Stark shift of 3-methylenethietane at 80 kV/cm

Treat 3-methylenethietane (SMILES C=C1CSC1) as a rigid rotor with principal axes a, b and c, ignoring nuclear spin. Its calculated dipole (B3LYP/def2-SVPD) is 1.63 D along the a axis and 0.08 D along the c axis. With no angular momentum about the field, a state is a function of the field's direction n = (x, y, z) in the frame (a, b, c). In GHz, with its rounded rotational constants, a coupling of 0.5034 per D·kV/cm and L = −i n×∇ on the unit sphere,

H = 9.96 L_x² + 3.11 L_y² + 2.45 L_z² − 65.6x − 3.2z.

Bound its lowest eigenvalue E, and how well 80 kV/cm orients the dipole. All claims are about this model, not about experiment.

Bounds, including derived ones and any figure marked "at least", are rounded outwards (lower ones down, upper ones up), and the field term's minimum is rounded down. Gaps and percentages come from the printed bounds.

The field term alone gives E ≥ −65.6781. To use the kinetic energy, take Barta's bound E ≥ min Hψ/ψ with ψ = exp(k·n). The linear part of this local energy is (5.56k_x − 65.6)x + (13.07k_z − 3.2)z, when k_y = 0, and the rest is −9.96(n×k)_x² − 3.11(n×k)_y² − 2.45(n×k)_z². Cancelling the linear part, with k ≈ (11.8, 0, 0.245), proves E ≥ −434, worse than before. The better choice k = (3, 0, 0.11) has

Hψ/ψ ≈ −48.92x − 1.762z − 0.038x² + 2.053xz − 22.171y² − 27.99z².

Add 28.06(x² + y² + z² − 1), which is zero, and complete the squares:

28.02(x + 0.03662z − 0.8729)² + 5.889y² + 0.03241(z + 0.4529)² − 49.417.

Done in exact fractions, this gives E ≥ −49.42.

From above, k = (3.4, 0, 0.12) has |⟨n⟩| = coth 2|k| − 1/(2|k|) = 0.8530351, with |k| = 3.402117, and energy (0.8530351/3.402117)(2.78·3.4² + 6.535·0.12² − 65.6·3.4 − 3.2·0.12). Hence E ≤ −47.939.

For a convergent ladder, keep the spherical harmonics up to J, and within the rest replace the field term by its minimum, about −65.6781. That lowers H and leaves only shell J + 1 coupled; higher shells lie above 2.45(J + 2)(J + 3) − 65.6781. At J = 0 the coupled levels solve E = −65.6²/[3(−60.12 − E)] − 3.2²/[3(−52.61 − E)], the rest of shell 1 lies at −53.27, and the bound is the least of all these.

J | lower | Ritz (upper) | gap/|E| | time
0 | −79 | 0 | 165% | 6 ms
1 | −70 | −35 | 73% | 5 ms
2 | −58 | −45 | 27% | 7 ms
3 | −49.2 | −47.4 | 3.8% | 7 ms
4 | −48.04 | −47.93 | 0.23% | 7 ms
5 | −47.9809 | −47.9761 | 0.010% | 9 ms
6 | −47.97899 | −47.97883 | 0.00033% | 10 ms
7 | −47.978936 | −47.978932 | 8.3×10⁻⁶% | 20 ms

So the exponentials miss E by 3.0% from below and 0.083% from above, and the ladder passes them at J = 3 and J = 5. Second-order perturbation theory, −(65.6²/5.56 + 3.2²/13.07)/3 = −258, is too low by at least 210. Harmonic libration about the field, with quanta 18.00 and 20.21, gives half their sum less 65.6781, or −46.57, too high by at least 1.4. Taken alone, the dipole along a gives [−47.932, −47.931] and the dipole along c gives [−0.25770, −0.25769]; their sum is too low by at least 0.20.

E is concave in the field, and its slope against the relative field is −√(65.6² + 3.2²)⟨cos⟩, for the angle between dipole and field. At 79.2 and 80.8 kV/cm it is at least −47.41814 and −48.54022, against at most −47.97893 midway. So (−47.41814 + 47.97893)/0.01 ≤ √(65.6² + 3.2²)⟨cos⟩ ≤ (−47.97893 + 48.54022)/0.01, and for 3-methylenethietane ⟨cos⟩ lies in [0.85384, 0.85461]. The last Ritz state has ⟨n⟩ = (0.854, 0, 0.03), uncertified, for a dipole along (0.999, 0, 0.049). The next eigenvalue of this H, 5.56 above E without a field, lies in [−22.67836, −22.67829] by the last row's matrices, which is 25.3005 to 25.3007 above it.

Gaps and ratios use the printed bounds unless stated. Intermediate decimals and uncertified values are each rounded from full precision. The comparisons with E use the table's best bounds, which are tighter than the worked exponentials'.